Anticommutation bounds for the Kitaev model in a field on a 15-site fragment of the square lattice

With Pauli matrices X, Y, Z on 15 sites, H is the sum of
−XᵢXⱼ on i–j = 2–3, 5–10, 7–8, 9–14, 11–12
−YᵢYⱼ on i–j = 1–2, 4–9, 5–6, 7–11, 8–12, 10–15, 13–14
−ZᵢZⱼ on i–j = 2–7, 3–8, 4–5, 9–10, 12–13, 14–15
−Zᵢ on every site
Bound its lowest eigenvalue E₀.

Bounds, including those on the stars' eigenvalues, are rounded outwards (lower ones down, upper ones up). Percentages come from the printed bounds.

The 33 terms alone give E₀ ≥ −33×1 = −33. If strings P anticommute in pairs, (Σ cP)² = Σ c². Split H into such groups, and add up their minima:
  −X₂X₃ − Y₁Y₂ − Z₂Z₇ ≥ −√3
  −X₅X₁₀ − Y₅Y₆ − Z₅ ≥ −√3
  −X₇X₈ − Y₈Y₁₂ − Z₃Z₈ ≥ −√3
  −X₉X₁₄ − Y₁₃Y₁₄ − Z₁₄Z₁₅ ≥ −√3
  −X₁₁X₁₂ − Y₇Y₁₁ − Z₁₁ ≥ −√3
  −Y₄Y₉ − Z₄ ≥ −√2
  −Y₁₀Y₁₅ − Z₁₅ ≥ −√2
  the 14 terms left, one by one, ≥ −14
So E₀ ≥ −5×√3 − 2×√2 − 14×1 ≥ −25.489.

Halving some terms between two groups does better:
  −0.5X₂X₃ − 0.5Y₁Y₂ − Z₂Z₇ ≥ −√1.5
  −0.5X₂X₃ − 0.5Y₁Y₂ − Z₂ ≥ −√1.5
  −0.5X₅X₁₀ − 0.5Y₅Y₆ − Z₄Z₅ ≥ −√1.5
  −0.5X₅X₁₀ − 0.5Y₁₀Y₁₅ − Z₁₀ ≥ −√1.5
  −0.5X₇X₈ − 0.5Y₇Y₁₁ − Z₇ ≥ −√1.5
  −0.5X₇X₈ − 0.5Y₈Y₁₂ − Z₃Z₈ ≥ −√1.5
  −0.5X₉X₁₄ − 0.5Y₄Y₉ − Z₉Z₁₀ ≥ −√1.5
  −0.5X₉X₁₄ − 0.5Y₄Y₉ − Z₉ ≥ −√1.5
  −0.5X₁₁X₁₂ − 0.5Y₇Y₁₁ − Z₁₁ ≥ −√1.5
  −0.5X₁₁X₁₂ − 0.5Y₈Y₁₂ − Z₁₂Z₁₃ ≥ −√1.5
  −0.5Y₅Y₆ − Z₅ ≥ −√1.25
  −0.5Y₁₀Y₁₅ − Z₁₅ ≥ −√1.25
  −0.5Y₁₃Y₁₄ − Z₁₄Z₁₅ ≥ −√1.25
  −0.5Y₁₃Y₁₄ − Z₁₄ ≥ −√1.25
  the 7 terms left, one by one, ≥ −7
So E₀ ≥ −10×√1.5 − 4×√1.25 − 7×1 ≥ −23.720.

Or split H into stars, each with the field on a site and half of each of its bonds. Their lowest eigenvalues are at least −1.119 for {1,6}, −1.659 for {2,5,7,8,9,10,12,14}, −1.582 for {3,4,13,15} and −1.225 for {11}, so E₀ ≥ −23.063.

From above, take a stabilizer state with Z₁ = Z₂ = Z₃ = Z₄ = Z₅ = Z₆ = Z₇ = Z₈ = Z₉ = Z₁₀ = Z₁₁ = Z₁₂ = Z₁₃ = Z₁₄ = Z₁₅ = +1. Then Z₂Z₇ = Z₂·Z₇ = +1, Z₃Z₈ = Z₃·Z₈ = +1, Z₄Z₅ = Z₄·Z₅ = +1, Z₉Z₁₀ = Z₉·Z₁₀ = +1, Z₁₂Z₁₃ = Z₁₂·Z₁₃ = +1 and Z₁₄Z₁₅ = Z₁₄·Z₁₅ = +1. The other 12 terms average 0, as each anticommutes with one of these (X₂X₃ with Z₂, X₅X₁₀ with Z₅, X₇X₈ with Z₇, X₉X₁₄ with Z₉, X₁₁X₁₂ with Z₁₁, Y₁Y₂ with Z₁, Y₄Y₉ with Z₄, Y₅Y₆ with Z₅, …). So E₀ ≤ −21×1 = −21.

A Lanczos vector on 32,768 states certifies E₀ ≤ −22.62783. Relative to that upper bound, the groups are 4.8% off, the stars 1.9% and the stabilizer state 7.2%. A moment bound minimizes ⟨H⟩ requiring only ⟨O†O⟩ ≥ 0, for O in the span of 1 and:
  the 45 single Paulis (162 moments after symmetry): E₀ ≥ −23.845, 5.4% off
  the 33 terms, knowing only which anticommute (Lovász): E₀ ≥ −22.952, 1.4% off
  the terms, with their true products (490 moments): E₀ ≥ −22.712, 0.37% off
  + all strings on a site or bond (1751 moments, 2 s): E₀ ≥ −22.62873, 0.0040% off
  + products of touching terms (2551 moments, 6 s): E₀ ≥ −22.62793, <0.001% off

Uncertified means of each type of term:
term | Lovász | last relaxation | a ground state
XX | 0.286 | 0.253 | 0.253
YY | 0.328 | 0.273 | 0.273
ZZ | 0.911 | 0.891 | 0.891
Z | 0.918 | 0.940 | 0.940